Handy–Bessis bounds for the potential 3r inside a hard wall at r = 6 (two dimensions, ℓ = 1)

A particle in two dimensions has H = p² + V(r) inside a hard wall at r = 6, with V = 3r and ħ = 2m = 1. Its angular momentum is ℓ = 1. Bound the lowest level of this sector, E₀.

Bounds, including derived ones, are rounded outwards (lower ones down, upper ones up). Widths and widening factors come from the printed numbers.

The reduced radial function u obeys −u″ + Uu = Eu, with U = 0.75r⁻² + 3r, and vanishes at the origin like r^(3/2). The lowest state has no node, so μₜ = ∫rᵗ Gu dr, with G = r^(3/2), are the moments of a positive measure. For a test function Gh, (H − E)Gh = GR with
  R = −h″ − 3r⁻¹h′ + (3r − E)h.
At E = E₀, ∫GRu dr = −σh(6), where σ = r^(3/2) |u′| at r = 6. Taking h = rᵗ gives
  3μₜ₊₁ − Eμₜ − t(t + 2)μₜ₋₂ + σ·6ᵗ = 0
With μ₀ = 1, in terms of E, μ₁ and μ₋₁,
  σ = E − 3μ₁
  μ₂ = (−6E + 18μ₁ + Eμ₁ + 3μ₋₁)/3
  μ₃ = (24 − 108E − 6E² + 324μ₁ + 18Eμ₁ + E²μ₁ + 3Eμ₋₁)/9
  μ₄ = (−1920E − 108E² − 6E³ + 5967μ₁ + 324Eμ₁ + 18E²μ₁ + E³μ₁ + 3E²μ₋₁)/27

Their Hankel matrix must be positive, also when weighted by 6r⁻¹ − 1. For instance,
  μ₂ − μ₁² = (−6E + 18μ₁ + Eμ₁ + 3μ₋₁ − 3μ₁²)/3 ≥ 0
  μ₁μ₃ − μ₂² = (−12E² + 8μ₁ + 36Eμ₁ + 2E²μ₁ + 12Eμ₋₁ − 6Eμ₁² − 36μ₁μ₋₁ − Eμ₁μ₋₁ − 3μ₋₁²)/3 ≥ 0
Where that fails, some h has R > 0 and is not negative at a wall, which the integral above forbids at E₀. At E = 5.3,
  h = −r³ + 20r² − 86r + 115
  h′ = −3r² + 40r − 86
  h″ = −6r + 40
  R = −3r⁴ + 65.3r³ − 364r² + 815.8r − 769.5 + 258r⁻¹
R is positive for 0 < r < 6, with minimum 0.77 at r ≈ 2.62. As h > 0 too, the local energy E + R/h exceeds E, and E₀ > 5.3 (Barta).
At E = 6.8,
  h = −r⁵ + 15r⁴ − 77r³ + 150r² − 25r − 161
  h′ = −5r⁴ + 60r³ − 231r² + 300r − 25
  h″ = −20r³ + 180r² − 462r + 300
  R = −3r⁶ + 51.8r⁵ − 333r⁴ + 1008.6r³ − 1455r² + 842r − 105.2 + 75r⁻¹
R is positive for 0 < r < 6, with minimum 1.0 at r ≈ 1.83. Here h(6) = 121, and h changes sign at r ≈ 2.54. Kept only where h < 0, so that hR < 0, the test function is a trial state of energy below E, so E₀ < 6.8.
At E = 6.03,
  h = −r⁷ + 40r⁶ − 510r⁵ + 3080r⁴ − 9600r³ + 14000r² − 3736r − 8170
  h′ = −7r⁶ + 240r⁵ − 2550r⁴ + 12320r³ − 28800r² + 28000r − 3736
  h″ = −42r⁵ + 1200r⁴ − 10200r³ + 36960r² − 57600r + 28000
  R = −3r⁸ + 126.03r⁷ − 1771.2r⁶ + 12378.3r⁵ − 49292.4r⁴ + 117738r³ − 169548r² + 142018.08r − 62734.9 + 11208r⁻¹
R is positive for 0 < r < 6, with minimum 1.7 at r ≈ 1.56. Here h(6) = 12038, and h changes sign at r ≈ 3.17, so E₀ < 6.03.
The table has the best bounds found as more moments are used, each with an exactly checked h. Diagonalization guides the search for E. The interval's width is relative to the first excitation energy in this sector, E₁ − E₀ ≈ 3.37.

moments up to | matrix size | E₀ | width | seconds
r² | 2 | ≥ 2.5 | — | 0.04
r⁴ | 3 | [5.50, 12.7] | 2.1 | 0.07
r⁶ | 4 | [5.75, 6.6] | 0.25 | 0.06
r⁸ | 5 | [5.89, 6.012] | 0.036 | 0.07
r¹⁰ | 6 | [5.963, 5.986] | 0.0068 | 0.07
r¹² | 7 | [5.9725, 5.9768] | 0.0013 | 0.09
r¹⁴ | 8 | [5.97405, 5.97431] | 7.7×10⁻⁵ | 0.1
r¹⁶ | 9 | [5.974167, 5.974236] | 2.0×10⁻⁵ | 0.1
r²⁰ | 11 | [5.97420382, 5.97420428] | 1.4×10⁻⁷ | 0.2

With moments up to r⁸: leaving out the matrix weighted by 6r⁻¹ − 1 widens the interval to [5.89, 6.28], by a factor of 3.2.

Let E* be the lowest level for ℓ = 2. With test functions r^(5/2) h, and now μₜ = ∫rᵗ r^(5/2) u dr and σ = r^(5/2) |u′| at r = 6,
  R = −h″ − 5r⁻¹h′ + (3r − E)h
  3μₜ₊₁ − Eμₜ − t(t + 4)μₜ₋₂ + σ·6ᵗ = 0
  σ = E − 3μ₁
  μ₂ = (−6E + 18μ₁ + Eμ₁ + 5μ₋₁)/3
  μ₃ = (36 − 108E − 6E² + 324μ₁ + 18Eμ₁ + E²μ₁ + 5Eμ₋₁)/9
At E = 7.86,
  h = r⁷ − 26r⁶ + 277r⁵ − 1530r⁴ + 4470r³ − 5650r² − 1174r + 7185
  h′ = 7r⁶ − 156r⁵ + 1385r⁴ − 6120r³ + 13410r² − 11300r − 1174
  h″ = 42r⁵ − 780r⁴ + 5540r³ − 18360r² + 26820r − 11300
  R = 3r⁸ − 85.86r⁷ + 1035.36r⁶ − 6844.22r⁵ + 26995.8r⁴ − 64549.2r³ + 89847r² − 63087.36r + 11325.9 + 5870r⁻¹
R is positive for 0 < r < 6, with minimum 2.0 at r ≈ 4.07. Also h > 0, so E* > 7.86.
At E = 7.99,
  h = −r⁷ + 25r⁶ − 258r⁵ + 1404r⁴ − 4200r³ + 6225r² − 2294r − 2862
  h′ = −7r⁶ + 150r⁵ − 1290r⁴ + 5616r³ − 12600r² + 12450r − 2294
  h″ = −42r⁵ + 750r⁴ − 5160r³ + 16848r² − 25200r + 12450
  R = −3r⁸ + 82.99r⁷ − 973.75r⁶ + 6350.42r⁵ − 25317.96r⁴ + 63843r³ − 101547.75r² + 97943.06r − 51832.62 + 11470r⁻¹
R is positive for 0 < r < 6, with minimum 0.67 at r ≈ 2.95. Here h(6) = 114, and h changes sign at r ≈ 3.63, so E* < 7.99.
Moments up to r²⁰ put E* in [7.94073645, 7.94073696], and E* − E₀ in [1.96653217, 1.96653314].